Stretching zero-point energy of 3-methyl-3-buten-2-one

Consider the 8 bonds to hydrogen of 3-methyl-3-buten-2-one (SMILES C=C(C)C(C)=O), with the dihedral O–C–C–C(also bonded to H and H) near 180°, leaving out all other motion: 1 is C–H (1.099 Å, a = 1.93 Å⁻¹); 2 and 3 are C–H (1.102 Å, a = 1.94 Å⁻¹); 4 and 5 are C–H (1.102 Å, a = 1.93 Å⁻¹); 6 is C–H (1.097 Å, a = 1.91 Å⁻¹); 7 is C–H (1.092 Å, a = 1.91 Å⁻¹); 8 is C–H (1.094 Å, a = 1.92 Å⁻¹). With Δrᵢ a bond's extension and aᵢ its Morse parameter, let xᵢ = aᵢΔrᵢ ∈ ℝ, pᵢ = −i∂/∂xᵢ and yᵢ = 1 − exp(−xᵢ). Wilson's kinetic matrix and B3LYP/def2-SVP force constants, rounded and without couplings under 0.4%, give symmetric matrices g and f. In cm⁻¹, H = p·gp + y·fy, with

p·gp = 67.5(p₁² + p₄² + p₅²) + 68.2(p₂² + p₃²) + 66.1(p₆² + p₇²) + 66.8p₈² − 3.4(p₁p₂ + p₁p₃ + p₄p₆ + p₅p₆) − 2.9p₂p₃ − 3.1p₄p₅ − 4.6p₇p₈,
y·fy = 36200y₁² + 35300(y₂² + y₃²) + 35700(y₄² + y₅²) + 37600y₆² + 39100y₇² + 38100y₈² + 480y₂y₃ + 300y₄y₅.

Bound its lowest eigenvalue E. All claims are about this model, not about experiment.

Bounds, including any figure marked "at least", are rounded outwards (lower ones down, upper ones up); within lower bounds, ε and d·η/2 are rounded up, and the bonds' energies down. The percentages below come from the printed numbers.

Uncoupled, each bond would be a Morse oscillator with energy √(gᵢᵢfᵢᵢ) − gᵢᵢ/4, in all 1546.295 + 2·1534.549 + 2·1535.462 + 1559.977 + 1591.116 + 1578.631 = 12416.041. Since |2gᵢⱼpᵢpⱼ| ≤ ε(gᵢᵢpᵢ² + gⱼⱼpⱼ²) for ε = |gᵢⱼ|/√(gᵢᵢgⱼⱼ), and likewise for f, paying for the cross terms leaves the shares (0.948, 0.952, 0.952, 0.951, 0.951, 0.948, 0.965, 0.965) of the gᵢᵢ and (1, 0.993, 0.993, 0.995, 0.995, 1, 1, 1) of the fᵢᵢ. So E ≥ 1505.98 + 2·1492.36 + 2·1493.98 + 1519.3 + 1563.31 + 1551.04 = 12112.31, and with one quantum in bond 2 the next level is at least 14999.65.

Completing a square with any vector field F(x) gives p·gp ≥ div F − F·g⁻¹F. Take F = N(y − η) for a matrix N with diagonal d, so that div F = Σdᵢ(1 − yᵢ), and put η = f⁻¹d/2. What remains is a quadratic form, and

E ≥ tr N − d·η/2 whenever f − Nᵀg⁻¹N ⪰ 0.

For N = diag(1523.6, 1520.3, 1520.3, 1517.3, 1517.3, 1536.1, 1579.7, 1567.3) that matrix has the pivots 1770, 938, 3.12, 1550, 1270, 4.96, 1300, 2.52, and E ≥ 12281.9 − 128.43. The choice N = √(gf) makes the matrix vanish. Its trace is half the sum of the harmonic frequencies 3042.8, 3044.9, 3125.3, 3133.5, 3145.7, 3163.0, 3182.4, 3259.3, which before their rounding is at least 12548.430. It has d = (1562.92, 1551.32, 1551.32, 1552.06, 1552.06, 1576.25, 1607.40, 1595.09) and η = (0.0216, 0.0218, 0.0218, 0.0216, 0.0216, 0.0210, 0.0206, 0.0209), whose unrounded values give d·η/2 ≤ 134.059.

From above, take the product of exp(−bᵢ(1 − mᵢ)xᵢ + bᵢyᵢ), with b = (23.16, 22.75, 22.75, 23, 23, 23.85, 24.32, 23.88) and means ⟨y⟩ = m = (0.0216, 0.0218, 0.0218, 0.0217, 0.0217, 0.021, 0.0206, 0.0209). Its energy is 6141.13 (kinetic) + 6141.03 (variances) + 134.25 (m·fm). Ritz's method multiplies it by polynomials in y. Each distance below is to the best opposite bound, 12414.386716 or 12414.386718, relative to the anharmonic correction 134.059.

method | bound | distance | time
N diagonal | ≥ 12153.47 | 195% | 40 ms
N on bonds that meet (22 entries) | ≥ 12414.371 | 0.012% | 30 ms
N full (64 entries) | ≥ 12414.371 | 0.012% | 10 ms
degree 0 (1 function) | ≤ 12416.5 | 1.6% | 40 ms
degree 2 (45 functions) | ≤ 12414.417 | 0.023% | 50 ms
degree 4 (495 functions) | ≤ 12414.386767 | 3.8×10⁻⁵% | 70 ms
degree 6 (3003 functions) | ≤ 12414.386718 | 1.5×10⁻⁶% | 100 ms

Temple's inequality, with the variance 0.002923 at degree 6 and the next level's bound 14999.65, gives E ≥ 12414.386716. That beats the full N. So 12414.386716 ≤ E ≤ 12414.386718 for 3-methyl-3-buten-2-one, and the uncoupled value is too high by at least 1.6.

Forcing some entries of N to zero, and maximizing its trace again, shows what the 5 kinds of pair with the largest |NᵢⱼNⱼᵢ| are worth; the loss is the fall in the lower bound. Couplings are relative to the geometric mean of the diagonal, and the correlation of the y's is the Ritz state's.

pairs | bonds | in g | in f | correlation | loss
(7,8) | C–H, C–H | −0.035 | 0 | −0.017 | 54
(4,6) (5,6) | C–H, C–H | −0.025 | 0 | −0.013 | 56
(1,2) (1,3) | C–H, C–H | −0.025 | 0 | −0.012 | 54
(4,5) | C–H, C–H | −0.023 | 0.004 | −0.014 | 29
(2,3) | C–H, C–H | −0.021 | 0.007 | −0.014 | 22

For other masses, recalculate the full N, and the Ritz value at degree 6 with b and m adapted to the new g. A deuteron on bond 1 makes g₁₁ = 36.37 and 12006.131 ≤ E ≤ 12006.148. A deuteron on bond 2 makes g₂₂ = 36.75 and 12009.296 ≤ E ≤ 12009.313. A deuteron on bond 4 makes g₄₄ = 36.37 and 12008.982 ≤ E ≤ 12008.999. A deuteron on bond 6 makes g₆₆ = 35.61 and 12002.322 ≤ E ≤ 12002.339. A deuteron on bond 7 makes g₇₇ = 35.61 and 11994.060 ≤ E ≤ 11994.077. A deuteron on bond 8 makes g₈₈ = 35.99 and 11997.463 ≤ E ≤ 11997.480. In this model deuterium therefore prefers bond 7 (C–H), by at least 3.3 cm⁻¹.

Gaps and ratios use the printed bounds unless stated. Intermediate decimals and uncertified values are each rounded from full precision. The final lower bound is from Temple's inequality.